Choosing moments to bound the energy of an open sawtooth chain of 6 triangles in the attractive Hubbard model

The 13 sites have one orbital each, and the 18 bonds are 1–2–…–7, 1–8, 2–8, 2–9, 3–9, 3–10, 4–10, 4–11, 5–11, 5–12, 6–12, 6–13 and 7–13. The Hamiltonian is H = −t Σ hᵢⱼ + U Σ nᵢ↑nᵢ↓, where hᵢⱼ = Σσ (c†ᵢσ cⱼσ + h.c.) hops along a bond. Here t = 1 and U = −4, so energies are in units of t.

E₀ is the lowest energy of this finite lattice model with 14 electrons. Which of 11 families of constraints raise a lower bound on it most?

Bounds are rounded outwards (lower ones down, upper ones up). Unless stated otherwise, gaps and percentages come from the printed numbers.

The one-electron levels are −3.077, −2.629, −1.970, −1.230, −0.568, −0.140, 1 (twice), 1.255, 1.320, 1.457, 1.678 and 1.905, so 14 free electrons leave an open shell, with two in the two orbitals at 1, at a total of −17.23. With the interaction, the best determinant found gives E₀ ≤ −34.986, and a matrix-product state of bond dimension 200 gives E₀ ≤ −36.875. Their difference, 1.889, serves as the correlation energy.

A ground state makes the matrix ⟨A†B⟩ positive semidefinite for A, B in any list of operators, and has ⟨A†(Σnᵢ − 14)⟩ = 0, so the least ⟨H⟩ under these conditions is a lower bound. The first list has 1, cᵢσ, nᵢ, nᵢ↑nᵢ↓, cᵢ↑cᵢ↓, the spins Sᵢ and their adjoints. Averaging over spin rotations and the eight permutations of the sites that preserve H leaves 223 unknown moments, and the bound is −45.229, which up to rounding is the free value plus U for seven pairs. No state has the optimal moments found. They make site 2 empty, single and double with probabilities p₀ = 0.597, p₁ = 0.000 and p₂ = 0.403, for which Cauchy–Schwarz limits √(⟨h₁₂⟩² + ⟨h₂₃⟩² + ⟨h₂₈⟩² + ⟨h₂₉⟩²) to √(8p₁)(√p₀ + √p₂) = 0.00, yet they have √(0.924² + 0.748² + 0.924² + 1.213²) = 1.93.

At site 2 the equations of motion are
  [c₂↑, H] = −c₁↑ − c₃↑ − c₈↑ − c₉↑ − 4n₂↓c₂↑,
  [n₂↓c₂↑, H] = −4n₂↓c₂↑ − (n₂↓c₁↑ − S⁻₂c₁↓ + c†₁↓c₂↑c₂↓) − (n₂↓c₃↑ − S⁻₂c₃↓ + c†₃↓c₂↑c₂↓) − (n₂↓c₈↑ − S⁻₂c₈↓ + c†₈↓c₂↑c₂↓) − (n₂↓c₉↑ − S⁻₂c₉↓ + c†₉↓c₂↑c₂↓).
They suggest some of these 11 candidates, each taken together with adjoints, spin-rotated images and i ↔ j:
- Hubbard operators: nᵢ↓cᵢ↑ on the 13 sites
- hops: Σσ c†ᵢσ cⱼσ on the 18 bonds
- triplet pairs: cᵢ↑cⱼ↑ on the 18 bonds
- spin-dressed electrons: Sᶻᵢcⱼ↑ + S⁻ᵢcⱼ↓ on the 18 bonds
- pair-dressed holes: c†ⱼ↓cᵢ↑cᵢ↓ on the 18 bonds
- spin twists: Sᵢ×Sⱼ on the 18 bonds
- assisted hops: Σσ (nᵢ,−σ − ½)c†ᵢσ cⱼσ on the 18 bonds
- distant spin dressings: Sᶻᵢcₖ↑ + S⁻ᵢcₖ↓ on the 20 pairs i, k two bonds apart
- distant pair dressings: c†ₖ↓cᵢ↑cᵢ↓ on the 20 pairs i, k two bonds apart
- two-site density matrices: ρ ⪰ 0 on the 18 bonds
- three-site density matrices: ρ ⪰ 0 on the 26 connected triples

Each round tries every candidate left. The table gives the share of the remaining gap that it closes, and the best is kept. A row ends when its family is kept, and too large means over 3500 moments. We stop after six rounds. Figures for sets whose bounds aren't printed use unrounded values.

candidate | round 1 | round 2 | round 3 | round 4 | round 5 | round 6
Hubbard operators | 82% | 50%
hops | 51% | 25% | 9% | 3% | 3% | 4%
triplet pairs | 0% | 1% | 0% | 2% | <0.1% | <0.1%
spin-dressed electrons | 59% | 14% | 33% | 43%
pair-dressed holes | 0% | 31% | 38%
spin twists | 0% | 17% | 6% | 5% | 0% | 0%
assisted hops | 58% | 36% | 20% | 7% | 1% | too large
distant spin dressings | 10% | 1% | 3% | 11% | 9% | too large
distant pair dressings | 0% | 5% | 5% | 12% | 16%
two-site density matrices | 43% | 0% | 0% | 0% | 0% | 0%
three-site density matrices | 83%

round | added | moments | largest block | seconds for the kept set | E₀ ≥ | gap/correlation energy
1 | three-site density matrices | 1009 | 12 | 1.2 | −38.258 | 73%
2 | Hubbard operators | 1048 | 12 | 1.2 | −37.569 | 37%
3 | pair-dressed holes | 1388 | 27 | 2.3 | −37.304 | 23%
4 | spin-dressed electrons | 2033 | 42 | 4.0 | −37.120 | 13%
5 | distant pair dressings | 3209 | 58 | 15 | −37.082 | 11%
6 | hops | 3373 | 58 | 15 | −37.074 | 11%

The pair-dressed holes work together with the three-site density matrices: they raise the bound by under 0.001 in round 1, but by 0.431 in round 2. Once the three-site density matrices are in, the gain from Hubbard operators falls from 6.877 to 0.689. Leaving one family out of the final set multiplies its gap by 2.1 (three-site density matrices), 3.2 (Hubbard operators), 2.1 (pair-dressed holes), 1.85 (spin-dressed electrons), 1.20 (distant pair dressings) and 1.04 (hops).

Here are some uncertified moments of the optima found, beside the symmetry-averaged trial state's.

moment | round 1 | round 2 | round 6 | trial state
⟨n₁⟩ | 1.391 | 1.212 | 1.262 | 1.327
⟨n₂⟩ | 0.694 | 0.789 | 0.744 | 0.696
⟨n₃⟩ | 0.781 | 0.853 | 0.797 | 0.736
⟨n₄⟩ | 0.766 | 0.852 | 0.794 | 0.730
⟨n₉⟩ | 1.215 | 1.243 | 1.265 | 1.270
⟨n₁₀⟩ | 1.145 | 1.266 | 1.272 | 1.280
⟨n₁↑n₁↓⟩ | 0.632 | 0.532 | 0.558 | 0.593
⟨n₂↑n₂↓⟩ | 0.236 | 0.276 | 0.244 | 0.216
⟨n₃↑n₃↓⟩ | 0.268 | 0.304 | 0.266 | 0.228
⟨n₄↑n₄↓⟩ | 0.261 | 0.305 | 0.265 | 0.225
⟨n₉↑n₉↓⟩ | 0.513 | 0.535 | 0.537 | 0.528
⟨n₁₀↑n₁₀↓⟩ | 0.478 | 0.550 | 0.542 | 0.534
⟨h₁₂⟩ | 0.862 | 0.785 | 0.743 | 0.733
⟨h₁₈⟩ | 0.381 | 0.720 | 0.700 | 0.630
⟨h₂₃⟩ | 0.915 | 0.760 | 0.707 | 0.657
⟨h₂₉⟩ | 0.902 | 0.887 | 0.924 | 0.975
⟨h₃₄⟩ | 0.932 | 0.751 | 0.695 | 0.640
⟨h₃₉⟩ | 0.904 | 0.865 | 0.897 | 0.952
⟨h₃,₁₀⟩ | 0.911 | 0.849 | 0.888 | 0.946
⟨S₁·S₂⟩ | −0.058 | −0.052 | −0.044 | −0.044
⟨S₁·S₈⟩ | −0.030 | −0.050 | −0.053 | −0.050
⟨S₂·S₃⟩ | −0.064 | −0.059 | −0.037 | −0.037
⟨S₂·S₉⟩ | −0.060 | −0.056 | −0.061 | −0.066
⟨S₃·S₄⟩ | −0.066 | −0.060 | −0.037 | −0.035
⟨S₃·S₉⟩ | −0.061 | −0.059 | −0.059 | −0.064

With the multipliers checked in interval arithmetic, the families kept give −37.074 ≤ E₀ ≤ −36.875. For other values of U, here is the bracket with the first list and Hubbard operators, and the share of it that one more family closes.

U | −8 | −2 | 1 | 2 | 4 | 8 | 16
E₀ ≤ | −61.196 | −26.316 | −13.750 | −10.629 | −5.454 | 1.524 | 11.234
E₀ ≥ | −63.006 | −27.131 | −14.240 | −11.767 | −7.730 | −1.610 | 8.063
hops | 0% | 0% | 0% | 0% | 0% | 0% | 0%
triplet pairs | 0% | 0% | 0% | 0% | 0% | 0% | 0%
spin-dressed electrons | 24% | 56% | 86% | 80% | 70% | 62% | 63%
pair-dressed holes | 31% | 26% | 12% | 8% | 5% | 3% | 2%
spin twists | 0% | 0% | 0% | 0% | 0% | 0% | 0%
assisted hops | 26% | 21% | 34% | 23% | 22% | 36% | 56%
distant spin dressings | 2% | 2% | 6% | 1% | 7% | 13% | 20%
distant pair dressings | 1% | 1% | 1% | 0.2% | 1% | 1% | 1%
two-site density matrices | 12% | 27% | 38% | 26% | 22% | 34% | 54%
three-site density matrices | 49% | 61% | 77% | 73% | 65% | 66% | 76%